A Schur complement for two bosons and an impurity on a pentagon

The bonds ⟨ij⟩ are 1–2, 1–5, 2–3, 3–4, 4–5. Two bosons hop with amplitude −t and an impurity with −t′. Two bosons on one site have energy U, and each boson on the impurity's site adds V. Enclose the lowest eigenvalue E₀ for
  (a) t = 1; t′ = 4; U = −8; V = 3
  (b) t = 1; t′ = 2; U = −4; V = 6
  (c) t = 1; t′ = 2; U = 6; V = 1

Bounds, including intermediate ones, are rounded outwards (lower ones down, upper ones up). Percentages come from the rounded numbers as printed.

(a) Let ψ depend on the particles' sites, in the order named. No off-diagonal element is positive, so by Perron–Frobenius some ground state is nonnegative and has every symmetry. Up to the site permutations (1 2 3 4 5) and (1 2)(3 5), and exchanging the bosons, the amplitudes (with their weights) are ψ₁ on [1,1,1] (5), ψ₂ on [1,1,2] (10), ψ₃ on [1,1,3] (10), ψ₄ on [1,2,1] (20), ψ₅ on [1,2,3] (20), ψ₆ on [1,2,4] (10), ψ₇ on [1,3,1] (20), ψ₈ on [1,3,2] (10), ψ₉ on [1,3,4] (20). The weight w counts the configurations that share an amplitude. H is symmetric for the squared norm Σ wψ², and ⟨H⟩ = Σ wψ(Hψ)/Σ wψ². On the amplitudes, H acts as
  (Hψ)₁ = −2ψ₁ − 8ψ₂ − 4ψ₄
  (Hψ)₂ = −4ψ₁ − 8ψ₂ − 4ψ₃ − 2ψ₄ − 2ψ₅
  (Hψ)₃ = −4ψ₂ − 12ψ₃ − 2ψ₅ − 2ψ₆
  (Hψ)₄ = −ψ₁ − ψ₂ − ψ₄ − 4ψ₅ − ψ₇ − ψ₈
  (Hψ)₅ = −ψ₂ − ψ₃ − 4ψ₄ − 4ψ₆ − ψ₇ − ψ₉
  (Hψ)₆ = −2ψ₃ − 8ψ₅ − 2ψ₉
  (Hψ)₇ = −ψ₄ − ψ₅ + 2ψ₇ − 4ψ₈ − 5ψ₉
  (Hψ)₈ = −2ψ₄ − 8ψ₇ − 2ψ₉
  (Hψ)₉ = −ψ₅ − ψ₆ − 5ψ₇ − ψ₈ − 4ψ₉

Single out ψ₃, which has the lowest diagonal entry. Call its index a, and write Hₐₖ for the coefficient of ψₖ in (Hψ)ₐ. The block Q of the other amplitudes has no positive off-diagonal element. So for any positive vector u, it exceeds the diagonal matrix of the ratios dₖ = (Qu)ₖ/uₖ by a sum of squares. Eliminating those amplitudes then proves H ≥ E, if E is below every dₖ and Σₖ HₐₖHₖₐ/(dₖ − E) ≤ Hₐₐ − E. With u = (1, …, 1) the ratios are −14, −16, −9, −11, −10, −9, −12, −12, and E = −18.71 passes:
  16/(−16 + 18.71) + 2/(−11 + 18.71) + 4/(−10 + 18.71) ≤ 6.6228 ≤ −12 + 18.71 = 6.71.

With u = (4, 6, 2, 2, 2, 1, 1, 1) the ratios are −16, −12, −11, −12, −9, −11, −14, −14, and E = −16.52 passes:
  16/(−12 + 16.52) + 2/(−12 + 16.52) + 4/(−9 + 16.52) ≤ 4.5143 ≤ −12 + 16.52 = 4.52.

For an upper bound, ψ = (9, 14, 17, 3, 4, 4, 1, 1, 1) has Hψ = (−142, −230, −276, −44, −61, −68, −14, −16, −18) and ⟨H⟩ = (−6390 − 32200 − 46920 − 2640 − 4880 − 2720 − 280 − 160 − 360)/(405 + 1960 + 2890 + 180 + 320 + 160 + 20 + 10 + 20) ≤ −16.1860. Second-order perturbation theory, Hₐₐ − Σₖ HₐₖHₖₐ/(Hₖₖ − Hₐₐ), gives −12 − 4 − 1/6 − 1/3 = −16.5, within the bounds.

Hence −16.52 ≤ E₀ ≤ −16.1860, a gap of 4.1% of the trial energy's depth below the best unsymmetrized configuration (at −8). Numerically (uncertified) E₀ ≈ −16.2004, so the lower bound has 96% of the slack.

(b) Now
  (Hψ)₁ = 8ψ₁ − 4ψ₂ − 4ψ₄
  (Hψ)₂ = −2ψ₁ − 4ψ₂ − 2ψ₃ − 2ψ₄ − 2ψ₅
  (Hψ)₃ = −2ψ₂ − 6ψ₃ − 2ψ₅ − 2ψ₆
  (Hψ)₄ = −ψ₁ − ψ₂ + 4ψ₄ − 2ψ₅ − ψ₇ − ψ₈
  (Hψ)₅ = −ψ₂ − ψ₃ − 2ψ₄ − 2ψ₆ − ψ₇ − ψ₉
  (Hψ)₆ = −2ψ₃ − 4ψ₅ − 2ψ₉
  (Hψ)₇ = −ψ₄ − ψ₅ + 5ψ₇ − 2ψ₈ − 3ψ₉
  (Hψ)₈ = −2ψ₄ − 4ψ₇ − 2ψ₉
  (Hψ)₉ = −ψ₅ − ψ₆ − 3ψ₇ − ψ₈ − 2ψ₉

Single out ψ₃. With u = (9, 28, 6, 14, 17, 4, 5, 7) the ratios are −64/9, −85/14, −25/3, −85/14, −70/17, −31/4, −42/5, −62/7, and E = −8.94 passes:
  4/(−85/14 + 8.94) + 2/(−85/14 + 8.94) + 4/(−70/17 + 8.94) ≤ 2.9212 ≤ −6 + 8.94 = 2.94.

For an upper bound, ψ = (4, 14, 20, 3, 7, 8, 2, 2, 3) has Hψ = (−36, −124, −178, −24, −61, −74, −13, −20, −29) and ⟨H⟩ = (−720 − 17360 − 35600 − 1440 − 8540 − 5920 − 520 − 400 − 1740)/(80 + 1960 + 4000 + 180 + 980 + 640 + 80 + 40 + 180) = −3612/407 ≤ −8.8746. Second-order perturbation theory gives −6 − 2 − 1/3 − 2/3 = −9, provably too low.

Hence −8.94 ≤ E₀ ≤ −8.8746, a gap of 1.3% of the trial energy's depth below the best unsymmetrized configuration (at −4). Numerically E₀ ≈ −8.8835, so the lower bound has 86% of the slack.

(c) Now
  (Hψ)₁ = 8ψ₁ − 4ψ₂ − 4ψ₄
  (Hψ)₂ = −2ψ₁ + 6ψ₂ − 2ψ₃ − 2ψ₄ − 2ψ₅
  (Hψ)₃ = −2ψ₂ + 4ψ₃ − 2ψ₅ − 2ψ₆
  (Hψ)₄ = −ψ₁ − ψ₂ − ψ₄ − 2ψ₅ − ψ₇ − ψ₈
  (Hψ)₅ = −ψ₂ − ψ₃ − 2ψ₄ − 2ψ₆ − ψ₇ − ψ₉
  (Hψ)₆ = −2ψ₃ − 4ψ₅ − 2ψ₉
  (Hψ)₇ = −ψ₄ − ψ₅ − 2ψ₈ − 3ψ₉
  (Hψ)₈ = −2ψ₄ − 4ψ₇ − 2ψ₉
  (Hψ)₉ = −ψ₅ − ψ₆ − 3ψ₇ − ψ₈ − 2ψ₉

Single out ψ₉. With u = (1, …, 1) the ratios are 0, −2, −2, −7, −7, −6, −4, −6, and E = −7.84 passes:
  1/(−7 + 7.84) + 2/(−6 + 7.84) + 9/(−4 + 7.84) + 2/(−6 + 7.84) ≤ 5.7082 ≤ −2 + 7.84 = 5.84.

With u = (4, 4, 4, 8, 9, 9, 10, 11) the ratios are −4, −13/2, −7, −55/8, −52/9, −44/9, −39/10, −56/11, and E = −7.22 passes:
  1/(−52/9 + 7.22) + 2/(−44/9 + 7.22) + 9/(−39/10 + 7.22) + 2/(−56/11 + 7.22) ≤ 5.2016 ≤ −2 + 7.22 = 5.22.

For an upper bound, ψ = (2, 3, 3, 6, 7, 7, 8, 9, 9) has Hψ = (−20, −18, −22, −42, −49, −52, −58, −62, −65) and ⟨H⟩ = (−200 − 540 − 660 − 5040 − 6860 − 3640 − 9280 − 5580 − 11700)/(20 + 90 + 90 + 720 + 980 + 490 + 1280 + 810 + 1620) = −435/61 ≤ −7.1311. Second-order perturbation theory gives −2 − 1/2 − 1 − 9/2 − 1 = −9, provably too low.

Hence −7.22 ≤ E₀ ≤ −7.1311, a gap of 1.2% of the trial energy's depth below the best unsymmetrized configuration (at 0). Numerically E₀ ≈ −7.1374, so the lower bound has 93% of the slack.